# Completing a square for each off-diagonal term: 6 electrons in 4 orbitals of carbon disulfide with its S1–C–S3 angle at 95°

Carbon disulfide (CS₂, SMILES S=C=S, with its heavy atoms numbered from the left), with its S1–C–S3 angle set to 95°. It lies in the yz plane. Bond lengths in Å: S1–C, C–S3 1.55. We keep 6 electrons in 4 localized RHF/cc-pVDZ orbitals, and freeze the other 32. Filled in the mean field: 1 = σ(C–S3), 2 = π(S1–C), 3 = πx(C–S3). Empty: 4 = σ*(C–S3). Only the repulsion integrals that round to at least 20 millihartree in size are kept, and the mean field of the others is included in h.

H = Σ h_pq E_pq + ½ Σ (pq|rs) (E_pq E_rs − δ_qr E_ps), where E_pq = a†_p↑ a_q↑ + a†_p↓ a_q↓. It is defined by these rounded integrals, in units of 10 millihartree, with h_pq = h_qp and (pq|rs) = (qp|rs) = (rs|pq). Any others are zero.
h11 = −314, h22 = −205, h33 = −225, h44 = −196, h12 = −19, h14 = −6, h24 = 8
(11|11) = 70, (11|22) = 32, (11|33) = 45, (11|44) = 54, (22|22) = 42, (22|33) = 26, (22|44) = 28, (33|33) = 43, (33|44) = 42, (44|44) = 50
(13|13) = 5, (14|14) = 11, (34|34) = 3
(11|12) = 3, (11|14) = 6, (11|24) = −3, (22|14) = 3, (22|24) = 2, (33|12) = 2, (33|14) = −3, (33|24) = −2, (44|12) = 2, (44|14) = 2, (44|24) = −3

Proved bounds are rounded outwards, the gaps between them come from the printed numbers, and a number after “at most” is rounded up. Means, estimates and other approximate numbers below are rounded one at a time, so a list of them can miss its exact total in the last digit, and one that shows as zero may just be small. The bounds and gains that are used to compare choices come from unrounded coefficients, so a proof with rounded ones can differ from them. Choices that are combined are tuned again together, so their gains do not simply add.

The aim is to bound the lowest energy E with three up and three down electrons from below, by using the Cauchy–Schwarz inequality to trade every term that moves electrons for terms that only count them.

## A trial state

H is small enough to diagonalize numerically, so we use the ground state and its energy to choose a short trial state, allowing up to nine configurations and 30 determinants in all. For an upper bound, mix these configurations, where |2220⟩ means a†_1↑ a†_1↓ a†_2↑ a†_2↓ a†_3↑ a†_3↓ acting on the vacuum, and so on:
φ1 = |2220⟩
φ2 = |0222⟩
φ3 = |2202⟩
The determinant |2220⟩ has the energy −2·314 − 2·205 − 2·225 + 70 + 42 + 43 + 4·32 + 4·45 + 4·26 − 2·5 = −931. By the Slater–Condon rules, the lower triangle of ⟨φi|H + 931|φj⟩ is
φ1: 0
φ2: 11, 192
φ3: 3, 5, 97
Take ψ = 50 φ1 − 3 φ2 − φ3. Then ⟨ψ|H + 931|ψ⟩ = −1745 and ⟨ψ|ψ⟩ = 2510, so E ≤ −931 − 1745/2510 ≤ −931.69.

## The terms to pay for

Write a1 = a_1↑ and b1 = a_1↓, x1 = a1†a1 and y1 = b1†b1 for their occupations, x1′ = 1 − x1, and so on. Let D be the part of H that is diagonal in these occupations. The ground state can be taken even or odd under reversing all spins. Then a term and its mirror image have the same mean, so we add their coefficients, and we average over each determinant and its mirror image. Measured from −931, D has the values
|2220⟩ 0, |22↑↓⟩ 44, |2↑2↓⟩ 57, |↑22↓⟩ 90, |2202⟩ 97, |2↑↓2⟩ 107, |↑2↓2⟩ 133, |↑↓22⟩ 147, |2022⟩ 150, |0222⟩ 192

The amplitude of a single hop can depend on the other occupations. Wherever the hop can act, we can rewrite it by using x + x′ = 1 and the fixed numbers of electrons: the x′ add up to 1 and the y′ add up to 1. We choose the form whose pieces will be cheapest, which usually means factors that are rarely 1 in ψ:
a2†a1: −38 + 6 y1 + 4 x3 + 4 y3 + 4 x4 + 4 y4 becomes −22 y1′ − 16 y1 − 4 y3′ − 4 y4′
a4†a1: −12 + 12 y1 + 6 x2 + 6 y2 − 6 x3 − 6 y3 + 4 y4 becomes −8 y1′ − 2 y2′ + 10 y3′
a4†a2: 16 − 6 x1 − 6 y1 + 4 y2 − 4 x3 − 4 y3 − 6 y4 becomes −10 y2′ − 2 y3′

The rest of H is then Σ t (X + X†), with these terms.

| term | X | t | 2t ⟨X⟩ in ψ |
| --- | --- | --- | --- |
| 1 | a1†b3†b1a3 | 5 | 0.00 |
| 2 | a1†b4†b1a4 | 11 | 0.00 |
| 3 | a3†b3†b1a1 | 5 | 0.01 |
| 4 | a3†b4†b3a4 | 3 | 0.00 |
| 5 | a4†b4†b1a1 | 11 | −1.31 |
| 6 | a4†b4†b3a3 | 3 | −0.12 |
| 7 | y1a2†a1 | −16 | 0.00 |
| 8 | y1′a2†a1 | −22 | 0.00 |
| 9 | y3′a2†a1 | −4 | 0.00 |
| 10 | y4′a2†a1 | −4 | 0.00 |
| 11 | y1′a4†a1 | −8 | 0.00 |
| 12 | y2′a4†a1 | −2 | 0.00 |
| 13 | y3′a4†a1 | 10 | 0.00 |
| 14 | y2′a4†a2 | −10 | 0.00 |
| 15 | y3′a4†a2 | −2 | 0.00 |

## Choosing how to factor each term

If X = ±A†B, and α and β are positive with αβ ≥ t², then
α A†A + β B†B + t (X + X†) = (αA ± tB)†(αA ± tB)/α + (β − t²/α) B†B ≥ 0.
So the term can be traded for −α A†A − β B†B, which is diagonal. In a state where these two have the means p and q, the best ratio is α/β = q/p, and the trade costs 2|t| √(pq). We want the factoring with the smallest pq, among those with at most two fermion operators in each factor. To estimate p and q, use ψ, adding 0.001 to the probability of every determinant, without normalizing again, so that none is free.

Term 5, a4†b4†b1a1:
(b4a4)†(b1a1): ⟨x4y4⟩ ≈ 0.013 and ⟨x1y1⟩ ≈ 1.005, which costs about 2.51
−(b1†a4)†(b4†a1): ⟨x4y1′⟩ ≈ 0.006586 and ⟨x1y4′⟩ ≈ 0.999016, which costs about 1.78
(a1†a4)†(b4†b1): ⟨x1′x4⟩ ≈ 0.0076 and ⟨y1y4′⟩ ≈ 1.0000, which costs about 1.92
(b1†b4)†(a4†a1): ⟨y1′y4⟩ ≈ 0.0076 and ⟨x1x4′⟩ ≈ 1.0000, which costs about 1.92
−(a1†b4)†(a4†b1): ⟨x1′y4⟩ ≈ 0.006586 and ⟨x4′y1⟩ ≈ 0.999016, which costs about 1.78
(a1†b1†)†(a4†b4†): ⟨x1′y1′⟩ ≈ 0.0046 and ⟨x4′y4′⟩ ≈ 0.9970, which costs about 1.49
Take (a1†b1†)†(a4†b4†).

Term 6, a4†b4†b3a3:
(b4a4)†(b3a3): ⟨x4y4⟩ ≈ 0.013 and ⟨x3y3⟩ ≈ 1.009, which costs about 0.69
−(b3†a4)†(b4†a3): ⟨x4y3′⟩ ≈ 0.0034 and ⟨x3y4′⟩ ≈ 0.9990, which costs about 0.35
(a3†a4)†(b4†b3): ⟨x3′x4⟩ ≈ 0.0044 and ⟨y3y4′⟩ ≈ 1.0000, which costs about 0.40
(b3†b4)†(a4†a3): ⟨y3′y4⟩ ≈ 0.0044 and ⟨x3x4′⟩ ≈ 1.0000, which costs about 0.40
−(a3†b4)†(a4†b3): ⟨x3′y4⟩ ≈ 0.0034 and ⟨x4′y3⟩ ≈ 0.9990, which costs about 0.35
(a3†b3†)†(a4†b4†): ⟨x3′y3′⟩ ≈ 0.0014 and ⟨x4′y4′⟩ ≈ 0.9970, which costs about 0.22
Take (a3†b3†)†(a4†b4†).

Term 8, y1′a2†a1:
(b1†a2)†(b1†a1): ⟨x2y1′⟩ ≈ 0.007 and ⟨x1y1′⟩ ≈ 0.003, which costs about 0.20
−(a1†b1†)†(a2†b1†): ⟨x1′y1′⟩ ≈ 0.0046 and ⟨x2′y1′⟩ ≈ 0.0010, which costs about 0.09
(y1′)†(a2†a1): ⟨y1′⟩ ≈ 0.0076 and ⟨x1x2′⟩ ≈ 0.0040, which costs about 0.24
(a1†a2)†(y1′): ⟨x1′x2⟩ ≈ 0.0076 and ⟨y1′⟩ ≈ 0.0076, which costs about 0.33
Take −(a1†b1†)†(a2†b1†).

Term 13, y3′a4†a1:
(b3†a4)†(b3†a1): ⟨x4y3′⟩ ≈ 0.0034 and ⟨x1y3′⟩ ≈ 0.0034, which costs about 0.07
−(a1†b3†)†(a4†b3†): ⟨x1′y3′⟩ ≈ 0.001 and ⟨x4′y3′⟩ ≈ 0.001, which costs about 0.02
(y3′)†(a4†a1): ⟨y3′⟩ ≈ 0.0044 and ⟨x1x4′⟩ ≈ 1.0000, which costs about 1.33
(a1†a4)†(y3′): ⟨x1′x4⟩ ≈ 0.0076 and ⟨y3′⟩ ≈ 0.0044, which costs about 0.12
Take −(a1†b3†)†(a4†b3†).

## Balancing the squares

Factor the other terms by the same rule. The bound will be the lowest value of what is left of D, so no determinant may be lowered too far. Each proof is tuned with a small margin for rounding and a slight preference for small α and β, which can lower its bound a little. With the ratios that suit ψ, |2220⟩ would be left at about −0.9. Shifting the ratios numerically, to make the lowest value as high as possible, gives these.

| term | t | X | α A†A | β B†B | slack in ψ |
| --- | --- | --- | --- | --- | --- |
| 1 | 5 | (a3†b1†)†(a1†b3†) | 5 x3′y1′ | 5 x1′y3′ | 0.00 |
| 2 | 11 | (a4†b1†)†(a1†b4†) | 11 x4′y1′ | 11 x1′y4′ | 0.00 |
| 3 | 5 | (a1†b1†)†(a3†b3†) | 2.84 x1′y1′ | 8.81 x3′y3′ | 0.03 |
| 4 | 3 | (a4†b3†)†(a3†b4†) | 3 x4′y3′ | 3 x3′y4′ | 0.00 |
| 5 | 11 | (a1†b1†)†(a4†b4†) | 184 x1′y1′ | 0.66 x4′y4′ | 0.00 |
| 6 | 3 | (a3†b3†)†(a4†b4†) | 88 x3′y3′ | 0.11 x4′y4′ | 0.03 |
| 7 | −16 | −(a1†b1)†(a2†b1) | 16 x1′y1 | 16 x2′y1 | 0.00 |
| 8 | −22 | −(a1†b1†)†(a2†b1†) | 3.7 x1′y1′ | 131 x2′y1′ | 0.01 |
| 9 | −4 | −(a1†b3†)†(a2†b3†) | 4 x1′y3′ | 4 x2′y3′ | 0.00 |
| 10 | −4 | −(a1†b4†)†(a2†b4†) | 4 x1′y4′ | 4 x2′y4′ | 0.00 |
| 11 | −8 | −(a1†b1†)†(a4†b1†) | 1.35 x1′y1′ | 47.6 x4′y1′ | 0.00 |
| 12 | −2 | −(a1†b2†)†(a4†b2†) | 2 x1′y2′ | 2 x4′y2′ | 0.00 |
| 13 | 10 | −(a1†b3†)†(a4†b3†) | 10 x1′y3′ | 10 x4′y3′ | 0.00 |
| 14 | −10 | −(a2†b2†)†(a4†b2†) | 10 x2′y2′ | 10 x4′y2′ | 0.00 |
| 15 | −2 | −(a2†b3†)†(a4†b3†) | 2 x2′y3′ | 2 x4′y3′ | 0.00 |

What is left of D is
|2220⟩ −0.77, |22↑↓⟩ 35, |2↑2↓⟩ 41, |↑22↓⟩ 45.2, |2202⟩ 0.19, |2↑↓2⟩ 96, |↑2↓2⟩ 113, |↑↓22⟩ 72.5, |2022⟩ 124, |0222⟩ 0.11
Its lowest value gives E ≥ −931 − 0.77 = −931.77. That is at most 0.08 below the upper bound. The slacks in the table account for 0.07, and determinants that are left above the lowest for 0.00. Rounding accounts for the remaining 0.01.

## Looking for better squares

No ratios can do much better with these squares, because they can't rule out a mixture of determinants with about these probabilities, each including its mirror image, in which the terms lower the energy by as much as the squares allow:
|2220⟩ 0.995, |2↑2↓⟩ 0.0000017, |↑22↓⟩ 0.000018, |2202⟩ 0.0011, |↑↓22⟩ 0.000039, |0222⟩ 0.0034
These are rounded, and any under 0.000001 are left out, so they may not add up to exactly 1.

A new square can help only if it rules that mixture out.
- Another factoring can help only if its pq is smaller for the mixture.
- Putting 1 = a†a + aa† between A† and B, for any spin orbital, gives factors with one more fermion operator, which lower fewer determinants.
- A square of two products lets its term lower the energy, whatever its sign in ψ. If the term doesn't really lower the energy, add a third product that cancels the other two on ψ. Its cross terms change other terms' coefficients.

For each term, we scan all the other factorings, and all the ways to insert 1 just once in its present factoring, to find which cost least for the mixture. We also scan the terms' factors for a third product that cancels well. The candidates are the most promising few of each kind, judged by their costs and by the terms' signs in ψ.

With the best unrounded ratios, the squares so far give about −931.75. Here are the candidates that the scan picks, with costs from the unrounded probabilities, and each with the rise from that when all the ratios are balanced again (computed, not proved).
1. Factor some of term 1 as −(b1†a1)†(b3†a3). Its cost for the mixture goes from 0.00 to 0.00. Rise: 0.00.
2. Square a1†b1† + a3†b3† + 0.08 a4†b4† for term 3. That term's full cost for the mixture is 0.02, and it contributes 0.01 in ψ. Rise: 0.04.
3. Factor some of term 4 as −(b3†a3)†(b4†a4). Its cost for the mixture goes from 0.00 to 0.00. Rise: 0.00.
4. Insert y2 + y2′ in term 7, for −(a1†b2b1)†(a2†b2b1) − (a1†b2†b1)†(a2†b2†b1). Its cost for the mixture goes from 0.00 to 0.00. Rise: 0.00.
We add them in turn, largest rise first, and keep up to four that each gain more than 0.03 plus 6% of the gap to the upper bound, both alone and on top of those already kept. If together they close less than 15% of that gap, we keep none.
Take candidate 2, for a bound of about −931.71.

We scan again, and try three candidates, but none raises the bound by as much as 0.01 (computed, not proved).

## The improved proof

With |A|² = A†A, subtract
37.5|a1†b1† + a3†b3† + 0.08 a4†b4†|², which takes 37.5 x1′y1′ + 37.5 x3′y3′ + 0.24 x4′y4′ from D
That leaves t = −32.5 for term 3, t = 8 for term 5 and t = 0 for term 6.

| term | t | X | α A†A | β B†B | slack in ψ |
| --- | --- | --- | --- | --- | --- |
| 1 | 5 | (a3†b1†)†(a1†b3†) | 5 x3′y1′ | 5 x1′y3′ | 0.00 |
| 2 | 11 | (a4†b1†)†(a1†b4†) | 11 x4′y1′ | 11 x1′y4′ | 0.00 |
| 3 | −32.5 | (a1†b1†)†(a3†b3†) | 17.64 x1′y1′ | 59.9 x3′y3′ | 0.01 |
| 4 | 3 | (a4†b3†)†(a3†b4†) | 3 x4′y3′ | 3 x3′y4′ | 0.00 |
| 5 | 8 | (a1†b1†)†(a4†b4†) | 132 x1′y1′ | 0.49 x4′y4′ | 0.01 |
| 7 | −16 | −(a1†b1)†(a2†b1) | 16 x1′y1 | 16 x2′y1 | 0.00 |
| 8 | −22 | −(a1†b1†)†(a2†b1†) | 3.67 x1′y1′ | 132 x2′y1′ | 0.01 |
| 9 | −4 | −(a1†b3†)†(a2†b3†) | 4 x1′y3′ | 4 x2′y3′ | 0.00 |
| 10 | −4 | −(a1†b4†)†(a2†b4†) | 4 x1′y4′ | 4 x2′y4′ | 0.00 |
| 11 | −8 | −(a1†b1†)†(a4†b1†) | 1.33 x1′y1′ | 48.3 x4′y1′ | 0.00 |
| 12 | −2 | −(a1†b2†)†(a4†b2†) | 2 x1′y2′ | 2 x4′y2′ | 0.00 |
| 13 | 10 | −(a1†b3†)†(a4†b3†) | 10 x1′y3′ | 10 x4′y3′ | 0.00 |
| 14 | −10 | −(a2†b2†)†(a4†b2†) | 10 x2′y2′ | 10 x4′y2′ | 0.00 |
| 15 | −2 | −(a2†b3†)†(a4†b3†) | 2 x2′y3′ | 2 x4′y3′ | 0.00 |

What is left of D is
|2220⟩ −0.73, |22↑↓⟩ 35, |2↑2↓⟩ 41, |↑22↓⟩ 44.85, |2202⟩ −0.4, |2↑↓2⟩ 96, |↑2↓2⟩ 113, |↑↓22⟩ 72, |2022⟩ 124, |0222⟩ −0.14
Its lowest value gives E ≥ −931 − 0.73 = −931.73. That is at most 0.04 below the upper bound. The slacks in the table account for 0.03, the squares of three products for 0.00, and determinants that are left above the lowest for 0.00. Rounding accounts for the remaining 0.01.

## Result

So −931.73 ≤ E ≤ −931.69 is proved for this Hamiltonian. The window is 0.04 wide (about 0.40 millihartree), against the 0.69 by which the upper bound lies below the lowest determinant. Diagonalizing in floating point gives E ≈ −931.71, which isn't part of the proof.

# The same method for 6 electrons in 4 orbitals of carbon disulfide with its S1–C–S3 angle at 115°

Carbon disulfide (CS₂, SMILES S=C=S, with its heavy atoms numbered from the left), with its S1–C–S3 angle set to 115°. It lies in the yz plane. Bond lengths in Å: S1–C, C–S3 1.55. We keep 6 electrons in 4 localized RHF/cc-pVDZ orbitals, and freeze the other 32. Filled in the mean field: 1 = σ(C–S3), 2 = π(S1–C), 3 = πx(C–S3). Empty: 4 = σ*(C–S3). Only the repulsion integrals that round to at least 30 millihartree in size are kept, and the mean field of the others is included in h.

H = Σ h_pq E_pq + ½ Σ (pq|rs) (E_pq E_rs − δ_qr E_ps), where E_pq = a†_p↑ a_q↑ + a†_p↓ a_q↓. It is defined by these rounded integrals, in units of 10 millihartree, with h_pq = h_qp and (pq|rs) = (qp|rs) = (rs|pq). Any others are zero.
h11 = −314, h22 = −199, h33 = −222, h44 = −193, h12 = −10, h14 = −13
(11|11) = 71, (11|22) = 31, (11|33) = 45, (11|44) = 56, (22|22) = 42, (22|33) = 25, (22|44) = 27, (33|33) = 43, (33|44) = 42, (44|44) = 51
(13|13) = 5, (14|14) = 11, (34|34) = 3
(11|12) = 3, (11|14) = 6, (22|14) = 4

The aim is to bound the lowest energy E with three up and three down electrons from below, by using the Cauchy–Schwarz inequality to trade every term that moves electrons for terms that only count them.

## A trial state

H is small enough to diagonalize numerically, so we use the ground state and its energy to choose a short trial state, allowing up to nine configurations and 30 determinants in all. For an upper bound, mix these configurations, where |2220⟩ means a†_1↑ a†_1↓ a†_2↑ a†_2↓ a†_3↑ a†_3↓ acting on the vacuum, and so on:
φ1 = |2220⟩
φ2 = |0222⟩
φ3 = |2202⟩
The determinant |2220⟩ has the energy −2·314 − 2·199 − 2·222 + 71 + 42 + 43 + 4·31 + 4·45 + 4·25 − 2·5 = −920. By the Slater–Condon rules, the lower triangle of ⟨φi|H + 920|φj⟩ is
φ1: 0
φ2: 11, 198
φ3: 3, 5, 106
Take ψ = 50 φ1 − 3 φ2 − φ3. Then ⟨ψ|H + 920|ψ⟩ = −1682 and ⟨ψ|ψ⟩ = 2510, so E ≤ −920 − 1682/2510 ≤ −920.67.

## The terms to pay for

The ground state can be taken even or odd under reversing all spins. Then a term and its mirror image have the same mean, so we add their coefficients, and we average over each determinant and its mirror image. Measured from −920, D has the values
|2220⟩ 0, |22↑↓⟩ 48, |2↑2↓⟩ 61, |↑22↓⟩ 94, |2202⟩ 106, |2↑↓2⟩ 116, |↑2↓2⟩ 140, |↑↓22⟩ 154, |2022⟩ 161, |0222⟩ 198

The amplitude of a single hop can depend on the other occupations. Wherever the hop can act, we can rewrite it by using x + x′ = 1 and the fixed numbers of electrons: the x′ add up to 1 and the y′ add up to 1. We choose the form whose pieces will be cheapest, which usually means factors that are rarely 1 in ψ:
a2†a1: −20 + 6 y1 becomes −20 y1′ − 14 y1
a4†a1: −26 + 12 y1 + 8 x2 + 8 y2 becomes −10 y1′ − 6 y2′ + 2 y3′ + 2 y4′

The rest of H is then Σ t (X + X†), with these terms.

| term | X | t | 2t ⟨X⟩ in ψ |
| --- | --- | --- | --- |
| 1 | a1†b3†b1a3 | 5 | 0.00 |
| 2 | a1†b4†b1a4 | 11 | 0.00 |
| 3 | a3†b3†b1a1 | 5 | 0.01 |
| 4 | a3†b4†b3a4 | 3 | 0.00 |
| 5 | a4†b4†b1a1 | 11 | −1.31 |
| 6 | a4†b4†b3a3 | 3 | −0.12 |
| 7 | y1a2†a1 | −14 | 0.00 |
| 8 | y1′a2†a1 | −20 | 0.00 |
| 9 | y1′a4†a1 | −10 | 0.00 |
| 10 | y2′a4†a1 | −6 | 0.00 |
| 11 | y3′a4†a1 | 2 | 0.00 |
| 12 | y4′a4†a1 | 2 | 0.00 |

## Choosing how to factor each term

Term 5, a4†b4†b1a1:
(b4a4)†(b1a1): ⟨x4y4⟩ ≈ 0.013 and ⟨x1y1⟩ ≈ 1.005, which costs about 2.51
−(b1†a4)†(b4†a1): ⟨x4y1′⟩ ≈ 0.006586 and ⟨x1y4′⟩ ≈ 0.999016, which costs about 1.78
(a1†a4)†(b4†b1): ⟨x1′x4⟩ ≈ 0.0076 and ⟨y1y4′⟩ ≈ 1.0000, which costs about 1.92
(b1†b4)†(a4†a1): ⟨y1′y4⟩ ≈ 0.0076 and ⟨x1x4′⟩ ≈ 1.0000, which costs about 1.92
−(a1†b4)†(a4†b1): ⟨x1′y4⟩ ≈ 0.006586 and ⟨x4′y1⟩ ≈ 0.999016, which costs about 1.78
(a1†b1†)†(a4†b4†): ⟨x1′y1′⟩ ≈ 0.0046 and ⟨x4′y4′⟩ ≈ 0.9970, which costs about 1.49
Take (a1†b1†)†(a4†b4†).

Term 6, a4†b4†b3a3:
(b4a4)†(b3a3): ⟨x4y4⟩ ≈ 0.013 and ⟨x3y3⟩ ≈ 1.009, which costs about 0.69
−(b3†a4)†(b4†a3): ⟨x4y3′⟩ ≈ 0.0034 and ⟨x3y4′⟩ ≈ 0.9990, which costs about 0.35
(a3†a4)†(b4†b3): ⟨x3′x4⟩ ≈ 0.0044 and ⟨y3y4′⟩ ≈ 1.0000, which costs about 0.40
(b3†b4)†(a4†a3): ⟨y3′y4⟩ ≈ 0.0044 and ⟨x3x4′⟩ ≈ 1.0000, which costs about 0.40
−(a3†b4)†(a4†b3): ⟨x3′y4⟩ ≈ 0.0034 and ⟨x4′y3⟩ ≈ 0.9990, which costs about 0.35
(a3†b3†)†(a4†b4†): ⟨x3′y3′⟩ ≈ 0.0014 and ⟨x4′y4′⟩ ≈ 0.9970, which costs about 0.22
Take (a3†b3†)†(a4†b4†).

Term 8, y1′a2†a1:
(b1†a2)†(b1†a1): ⟨x2y1′⟩ ≈ 0.007 and ⟨x1y1′⟩ ≈ 0.003, which costs about 0.18
−(a1†b1†)†(a2†b1†): ⟨x1′y1′⟩ ≈ 0.005 and ⟨x2′y1′⟩ ≈ 0.001, which costs about 0.09
(y1′)†(a2†a1): ⟨y1′⟩ ≈ 0.0076 and ⟨x1x2′⟩ ≈ 0.0040, which costs about 0.22
(a1†a2)†(y1′): ⟨x1′x2⟩ ≈ 0.0076 and ⟨y1′⟩ ≈ 0.0076, which costs about 0.30
Take −(a1†b1†)†(a2†b1†).

Term 10, y2′a4†a1:
(b2†a4)†(b2†a1): ⟨x4y2′⟩ ≈ 0.003 and ⟨x1y2′⟩ ≈ 0.003, which costs about 0.04
−(a1†b2†)†(a4†b2†): ⟨x1′y2′⟩ ≈ 0.001 and ⟨x4′y2′⟩ ≈ 0.001, which costs about 0.01
(y2′)†(a4†a1): ⟨y2′⟩ ≈ 0.004 and ⟨x1x4′⟩ ≈ 1.000, which costs about 0.76
(a1†a4)†(y2′): ⟨x1′x4⟩ ≈ 0.008 and ⟨y2′⟩ ≈ 0.004, which costs about 0.07
Take −(a1†b2†)†(a4†b2†).

## Balancing the squares

Factor the other terms by the same rule. With the ratios that suit ψ, |2220⟩ would be left at about −0.9. Shifting the ratios numerically, to make the lowest value as high as possible, gives these.

| term | t | X | α A†A | β B†B | slack in ψ |
| --- | --- | --- | --- | --- | --- |
| 1 | 5 | (a3†b1†)†(a1†b3†) | 5 x3′y1′ | 5 x1′y3′ | 0.00 |
| 2 | 11 | (a4†b1†)†(a1†b4†) | 11 x4′y1′ | 11 x1′y4′ | 0.00 |
| 3 | 5 | (a1†b1†)†(a3†b3†) | 2.66 x1′y1′ | 9.4 x3′y3′ | 0.03 |
| 4 | 3 | (a4†b3†)†(a3†b4†) | 3 x4′y3′ | 3 x3′y4′ | 0.00 |
| 5 | 11 | (a1†b1†)†(a4†b4†) | 189 x1′y1′ | 0.65 x4′y4′ | 0.01 |
| 6 | 3 | (a3†b3†)†(a4†b4†) | 97 x3′y3′ | 0.1 x4′y4′ | 0.02 |
| 7 | −14 | −(a1†b1)†(a2†b1) | 8.64 x1′y1 | 22.7 x2′y1 | 0.00 |
| 8 | −20 | −(a1†b1†)†(a2†b1†) | 3.48 x1′y1′ | 115 x2′y1′ | 0.01 |
| 9 | −10 | −(a1†b1†)†(a4†b1†) | 2.81 x1′y1′ | 35.6 x4′y1′ | 0.01 |
| 10 | −6 | −(a1†b2†)†(a4†b2†) | 6 x1′y2′ | 6 x4′y2′ | 0.00 |
| 11 | 2 | −(a1†b3†)†(a4†b3†) | 2 x1′y3′ | 2 x4′y3′ | 0.00 |
| 12 | 2 | −(a1†b4†)†(a4†b4†) | 122 x1′y4′ | 0.04 x4′y4′ | 0.04 |

What is left of D is
|2220⟩ −0.79, |22↑↓⟩ 44, |2↑2↓⟩ 46.65, |↑22↓⟩ −0.12, |2202⟩ −0.4, |2↑↓2⟩ 104.65, |↑2↓2⟩ 129.68, |↑↓22⟩ 89.18, |2022⟩ 138.3, |0222⟩ 0.05
Its lowest value gives E ≥ −920 − 0.79 = −920.79. That is at most 0.12 below the upper bound. The slacks in the table account for 0.12, and determinants that are left above the lowest for 0.00.

We also scan for better squares, and try five candidates, but none adds enough to keep. The best would raise the bound by about 0.03 (computed, not proved).

## Result

So −920.79 ≤ E ≤ −920.67 is proved for this Hamiltonian. The window is 0.12 wide (about 1.2 millihartree), against the 0.67 by which the upper bound lies below the lowest determinant. Diagonalizing in floating point gives E ≈ −920.71, which isn't part of the proof.

# The same method for 6 electrons in 4 orbitals of carbon disulfide with its S1–C–S3 angle at 155°

Carbon disulfide (CS₂, SMILES S=C=S, with its heavy atoms numbered from the left), with its S1–C–S3 angle set to 155°. It lies in the yz plane. Bond lengths in Å: S1–C, C–S3 1.55. We keep 6 electrons in 4 localized RHF/cc-pVDZ orbitals, and freeze the other 32. Filled in the mean field: 1 = σ(C–S3), 2 = π(S1–C), 3 = πx(C–S3). Empty: 4 = σ*(C–S3). Only the repulsion integrals that round to at least 20 millihartree in size are kept, and the mean field of the others is included in h.

H = Σ h_pq E_pq + ½ Σ (pq|rs) (E_pq E_rs − δ_qr E_ps), where E_pq = a†_p↑ a_q↑ + a†_p↓ a_q↓. It is defined by these rounded integrals, in units of 10 millihartree, with h_pq = h_qp and (pq|rs) = (qp|rs) = (rs|pq). Any others are zero.
h11 = −312, h22 = −190, h33 = −218, h44 = −189, h12 = −2, h14 = −12
(11|11) = 71, (11|22) = 29, (11|33) = 45, (11|44) = 57, (22|22) = 43, (22|33) = 23, (22|44) = 26, (33|33) = 43, (33|44) = 43, (44|44) = 53
(13|13) = 5, (14|14) = 12, (34|34) = 3
(11|14) = 7, (22|14) = 5, (33|14) = −2, (44|14) = 3

The aim is to bound the lowest energy E with three up and three down electrons from below, by using the Cauchy–Schwarz inequality to trade every term that moves electrons for terms that only count them.

## A trial state

H is small enough to diagonalize numerically, so we use the ground state and its energy to choose a short trial state, allowing up to nine configurations and 30 determinants in all. For an upper bound, mix these configurations, where |2220⟩ means a†_1↑ a†_1↓ a†_2↑ a†_2↓ a†_3↑ a†_3↓ acting on the vacuum, and so on:
φ1 = |2220⟩
φ2 = |0222⟩
φ3 = |2202⟩
The determinant |2220⟩ has the energy −2·312 − 2·190 − 2·218 + 71 + 43 + 43 + 4·29 + 4·45 + 4·23 − 2·5 = −905. By the Slater–Condon rules, the lower triangle of ⟨φi|H + 905|φj⟩ is
φ1: 0
φ2: 12, 212
φ3: 3, 5, 114
Take ψ = 50 φ1 − 3 φ2 − φ3. Then ⟨ψ|H + 905|ψ⟩ = −1848 and ⟨ψ|ψ⟩ = 2510, so E ≤ −905 − 1848/2510 ≤ −905.73.

## The terms to pay for

The ground state can be taken even or odd under reversing all spins. Then a term and its mirror image have the same mean, so we add their coefficients, and we average over each determinant and its mirror image. Measured from −905, D has the values
|2220⟩ 0, |22↑↓⟩ 52, |2↑2↓⟩ 65, |↑22↓⟩ 101, |2202⟩ 114, |2↑↓2⟩ 124, |↑2↓2⟩ 151, |↑↓22⟩ 165, |2022⟩ 174, |0222⟩ 212

The amplitude of a single hop can depend on the other occupations. Wherever the hop can act, we can rewrite it by using x + x′ = 1 and the fixed numbers of electrons: the x′ add up to 1 and the y′ add up to 1. We choose the form whose pieces will be cheapest, which usually means factors that are rarely 1 in ψ:
a2†a1: −4 becomes −4 y1′ − 4 y1
a4†a1: −24 + 14 y1 + 10 x2 + 10 y2 − 4 x3 − 4 y3 + 6 y4 becomes −6 y1′ − 2 y2′ + 12 y3′ + 2 y4′

The rest of H is then Σ t (X + X†), with these terms.

| term | X | t | 2t ⟨X⟩ in ψ |
| --- | --- | --- | --- |
| 1 | a1†b3†b1a3 | 5 | 0.00 |
| 2 | a1†b4†b1a4 | 12 | 0.00 |
| 3 | a3†b3†b1a1 | 5 | 0.01 |
| 4 | a3†b4†b3a4 | 3 | 0.00 |
| 5 | a4†b4†b1a1 | 12 | −1.43 |
| 6 | a4†b4†b3a3 | 3 | −0.12 |
| 7 | y1a2†a1 | −4 | 0.00 |
| 8 | y1′a2†a1 | −4 | 0.00 |
| 9 | y1′a4†a1 | −6 | 0.00 |
| 10 | y2′a4†a1 | −2 | 0.00 |
| 11 | y3′a4†a1 | 12 | 0.00 |
| 12 | y4′a4†a1 | 2 | 0.00 |

## Choosing how to factor each term

Term 5, a4†b4†b1a1:
(b4a4)†(b1a1): ⟨x4y4⟩ ≈ 0.013 and ⟨x1y1⟩ ≈ 1.005, which costs about 2.74
−(b1†a4)†(b4†a1): ⟨x4y1′⟩ ≈ 0.0066 and ⟨x1y4′⟩ ≈ 0.9990, which costs about 1.95
(a1†a4)†(b4†b1): ⟨x1′x4⟩ ≈ 0.0076 and ⟨y1y4′⟩ ≈ 1.0000, which costs about 2.09
(b1†b4)†(a4†a1): ⟨y1′y4⟩ ≈ 0.0076 and ⟨x1x4′⟩ ≈ 1.0000, which costs about 2.09
−(a1†b4)†(a4†b1): ⟨x1′y4⟩ ≈ 0.0066 and ⟨x4′y1⟩ ≈ 0.9990, which costs about 1.95
(a1†b1†)†(a4†b4†): ⟨x1′y1′⟩ ≈ 0.00459 and ⟨x4′y4′⟩ ≈ 0.99702, which costs about 1.62
Take (a1†b1†)†(a4†b4†).

Term 6, a4†b4†b3a3:
(b4a4)†(b3a3): ⟨x4y4⟩ ≈ 0.013 and ⟨x3y3⟩ ≈ 1.009, which costs about 0.69
−(b3†a4)†(b4†a3): ⟨x4y3′⟩ ≈ 0.0034 and ⟨x3y4′⟩ ≈ 0.9990, which costs about 0.35
(a3†a4)†(b4†b3): ⟨x3′x4⟩ ≈ 0.0044 and ⟨y3y4′⟩ ≈ 1.0000, which costs about 0.40
(b3†b4)†(a4†a3): ⟨y3′y4⟩ ≈ 0.0044 and ⟨x3x4′⟩ ≈ 1.0000, which costs about 0.40
−(a3†b4)†(a4†b3): ⟨x3′y4⟩ ≈ 0.0034 and ⟨x4′y3⟩ ≈ 0.9990, which costs about 0.35
(a3†b3†)†(a4†b4†): ⟨x3′y3′⟩ ≈ 0.0014 and ⟨x4′y4′⟩ ≈ 0.9970, which costs about 0.22
Take (a3†b3†)†(a4†b4†).

Term 11, y3′a4†a1:
(b3†a4)†(b3†a1): ⟨x4y3′⟩ ≈ 0.0034 and ⟨x1y3′⟩ ≈ 0.0034, which costs about 0.08
−(a1†b3†)†(a4†b3†): ⟨x1′y3′⟩ ≈ 0.001 and ⟨x4′y3′⟩ ≈ 0.001, which costs about 0.02
(y3′)†(a4†a1): ⟨y3′⟩ ≈ 0.0044 and ⟨x1x4′⟩ ≈ 1.0000, which costs about 1.59
(a1†a4)†(y3′): ⟨x1′x4⟩ ≈ 0.008 and ⟨y3′⟩ ≈ 0.004, which costs about 0.14
Take −(a1†b3†)†(a4†b3†).

Term 12, y4′a4†a1:
(b4†a4)†(b4†a1): ⟨x4y4′⟩ ≈ 0.003 and ⟨x1y4′⟩ ≈ 0.999, which costs about 0.22
−(a1†b4†)†(a4†b4†): ⟨x1′y4′⟩ ≈ 0.001 and ⟨x4′y4′⟩ ≈ 0.997, which costs about 0.13
(y4′)†(a4†a1): ⟨y4′⟩ ≈ 1.000 and ⟨x1x4′⟩ ≈ 1.000, which costs about 4.00
(a1†a4)†(y4′): ⟨x1′x4⟩ ≈ 0.0076 and ⟨y4′⟩ ≈ 1.0000, which costs about 0.35
Take −(a1†b4†)†(a4†b4†).

## Balancing the squares

Factor the other terms by the same rule. With the ratios that suit ψ, |2220⟩ would be left at about −1.0. Shifting the ratios numerically, to make the lowest value as high as possible, gives these.

| term | t | X | α A†A | β B†B | slack in ψ |
| --- | --- | --- | --- | --- | --- |
| 1 | 5 | (a3†b1†)†(a1†b3†) | 5 x3′y1′ | 5 x1′y3′ | 0.00 |
| 2 | 12 | (a4†b1†)†(a1†b4†) | 12 x4′y1′ | 12 x1′y4′ | 0.00 |
| 3 | 5 | (a1†b1†)†(a3†b3†) | 2.5 x1′y1′ | 10 x3′y3′ | 0.02 |
| 4 | 3 | (a4†b3†)†(a3†b4†) | 3 x4′y3′ | 3 x3′y4′ | 0.00 |
| 5 | 12 | (a1†b1†)†(a4†b4†) | 207 x1′y1′ | 0.7 x4′y4′ | 0.01 |
| 6 | 3 | (a3†b3†)†(a4†b4†) | 104 x3′y3′ | 0.09 x4′y4′ | 0.01 |
| 7 | −4 | −(a1†b1)†(a2†b1) | 3.01 x1′y1 | 5.32 x2′y1 | 0.00 |
| 8 | −4 | −(a1†b1†)†(a2†b1†) | 0.7 x1′y1′ | 23 x2′y1′ | 0.00 |
| 9 | −6 | −(a1†b1†)†(a4†b1†) | 1.39 x1′y1′ | 26 x4′y1′ | 0.00 |
| 10 | −2 | −(a1†b2†)†(a4†b2†) | 2 x1′y2′ | 2 x4′y2′ | 0.00 |
| 11 | 12 | −(a1†b3†)†(a4†b3†) | 12 x1′y3′ | 12 x4′y3′ | 0.00 |
| 12 | 2 | −(a1†b4†)†(a4†b4†) | 149 x1′y4′ | 0.03 x4′y4′ | 0.03 |

What is left of D is
|2220⟩ −0.82, |22↑↓⟩ 43, |2↑2↓⟩ 61.34, |↑22↓⟩ −0.005, |2202⟩ 0, |2↑↓2⟩ 121.34, |↑2↓2⟩ 138.495, |↑↓22⟩ 150.995, |2022⟩ 168.68, |0222⟩ 0.41
Its lowest value gives E ≥ −905 − 0.82 = −905.82. That is at most 0.09 below the upper bound. The slacks in the table account for 0.07, and determinants that are left above the lowest for 0.00. Rounding accounts for the remaining 0.02.

We also scan for better squares, and try five candidates, but none adds enough to keep. The best would raise the bound by about 0.03 (computed, not proved).

## Result

So −905.82 ≤ E ≤ −905.73 is proved for this Hamiltonian. The window is 0.09 wide (about 0.90 millihartree), against the 0.73 by which the upper bound lies below the lowest determinant. Diagonalizing in floating point gives E ≈ −905.77, which isn't part of the proof.